A pseudospin-7/2 Bose gas with collision energies 3, 3, 0, 8: bounds for all particle numbers

N bosons share the 8 states of a pseudospin f = 7/2, such as the lowest Landau level of a sphere with 7 vortices. With n_F the number of pairs of total spin F = 1, 3, 5, 7,
H = 3 n₁ + 3 n₃ + 8 n₇.
Bound the ground-state energy E_N for every N, and the energy per pair e = lim 2E_N/N².

Bounds are rounded outwards (lower ones down, upper ones up), and the certificate's constant down. Gaps and percentages come from the printed numbers.

The energy per pair is linear in the fractions x_F of pairs with each F, and any condensate bounds it from above. In one Zeeman state the x_F are squared Clebsch–Gordan coefficients, and the energies are about 8 for |7/2⟩, 4.308 for |5/2⟩, 4.434 for |3/2⟩ and 4.380 for |1/2⟩. The lowest has x = (0, 0, 6/13, 7/13). Among all superpositions of two Zeeman states, the following have the two lowest interior minima. The state √p |5/2⟩ + √(1 − p) |−5/2⟩ has (56/13) p² + (56/13) (1 − p)² + (10147/3003) p(1 − p), which is 36019/12012 ≤ 2.999 at p = 1/2. The state √p |5/2⟩ + √(1 − p) |−3/2⟩ has (56/13) p² + (634/143) (1 − p)² + (3466/1001) p(1 − p), which is at most 3.051 at p = 0.512. A search over all 8 amplitudes finds nothing below the best of these, so e ≤ 2.999, with x ≈ (0.1488, 0.0947, 0.4730, 0.2835).

For k = 1, …, 7, the rank-k multipole's square, N + 2 Σ R_k(F) n_F with the 6j symbol R_k(F) = 8{7/2 7/2 F; 7/2 7/2 k}, isn't negative. So G_k = Σ R_k(F) x_F ≥ −1/(N − 1), which tends to 0. Minimizing over the x_F under such conditions bounds e from below. Start from e ≥ 0 at x₅ = 1, and each time impose the violated one that gains most. Bounds come from the unrounded minima.
1. G₂ = (85 x₁ + 5 x₃ − 55 x₅ + 49 x₇)/105 is −11/21 there. Imposing G₂ ≥ 0 gives e ≥ 1.178, at x₁ = 11/28 and x₅ = 17/28. In its place, G₁ (which was −0.048) would give 0.461 and G₃ (which was −0.013) would give 0.093.
2. G₁ = (−59 x₁ − 39 x₃ − 3 x₅ + 49 x₇)/63 is −25/63 there. Imposing G₁ ≥ 0 gives e ≥ 2.720, at x₁ = 7/36, x₅ = 7/13 and x₇ = 125/468. In its place, G₃ (which was −0.25) would give 1.815 and G₆ (which was −0.056) would give 1.341.
3. G₃ = (−143 x₁ + 93 x₃ − 3 x₅ + 49 x₇)/231 is −7/99 there. Imposing G₃ ≥ 0 gives e ≥ 2.947, at x₁ ≈ 0.146, x₃ ≈ 0.093, x₅ ≈ 0.482 and x₇ ≈ 0.279.
All 7 now hold. As Σ x_F = 1,
3 x₁ + 3 x₃ + 8 x₇ ≥ 2.9471 + 5.328 G₂ + 2.42 G₁ + 3.221 G₃,
so for every N, 2.9471 N(N − 1) − 10.969 N ≤ 2E_N ≤ (36019/12012) N(N − 1). This certificate is rounded.

Unrounded, the best condensate has G₁ = 0, G₂ ≈ 0.0095, G₃ = 0, G₄ ≈ 0.24, G₅ ≈ 0.17, G₆ ≈ 0.058, G₇ ≈ 0.14. With its energy rounded up to 2.999, the excess of 0.0519 over 2.9471 comes from the certificate's terms (multiplier times value in the unrounded state), led by 5.328·0.00952 for G₂ (98%). The other 2% is rounding.

Any q of the bosons have at least the q-particle ground energy, so that energy per pair also bounds e. It can be taken for the plain H, or after subtracting the best multiples of the G_k.
q | levels | e ≥, plain | e ≥, with G_k | gap | time
2 | 4 | 0.000 | 2.947 | 4.5% | <1 ms
3 | 10 | 0.823 | 2.947 | 4.5% | 50 ms
4 | 24 | 1.106 | 2.947 | 4.5% | 80 ms
6 | 94 | 1.897 | 2.947 | 4.5% | 0.1 s
8 | 289 | 2.190 | 2.947 | 4.5% | 0.2 s
Gaps are shares of 25/6 − 2.999, the gain over the mean pair energy. So 2.947 ≤ e ≤ 2.999. With the energy capped at that upper bound, the linear program proves that the optimal condensate has 0.134 ≤ x₁ ≤ 0.149 and a spin per boson, √(15.75 G₁), of at most 0.58.

At finite N, the bounds on E_N are:
N | ≥ (same certificate) | ≥ (linear program at this N) | ≤ (diagonalization) | ≤ (condensate)
6 | 11.2 | 14.6 | 28.5 | 45.0
8 | 38.6 | 41.2 | 61.4 | 84.0
9 | 56.7 | 58.6 | 83.2 | 108.0
12 | 128.6 | 128.7 | 160.7 | 198.0
16 | 265.9 | 265.9 | 313.9 | 359.9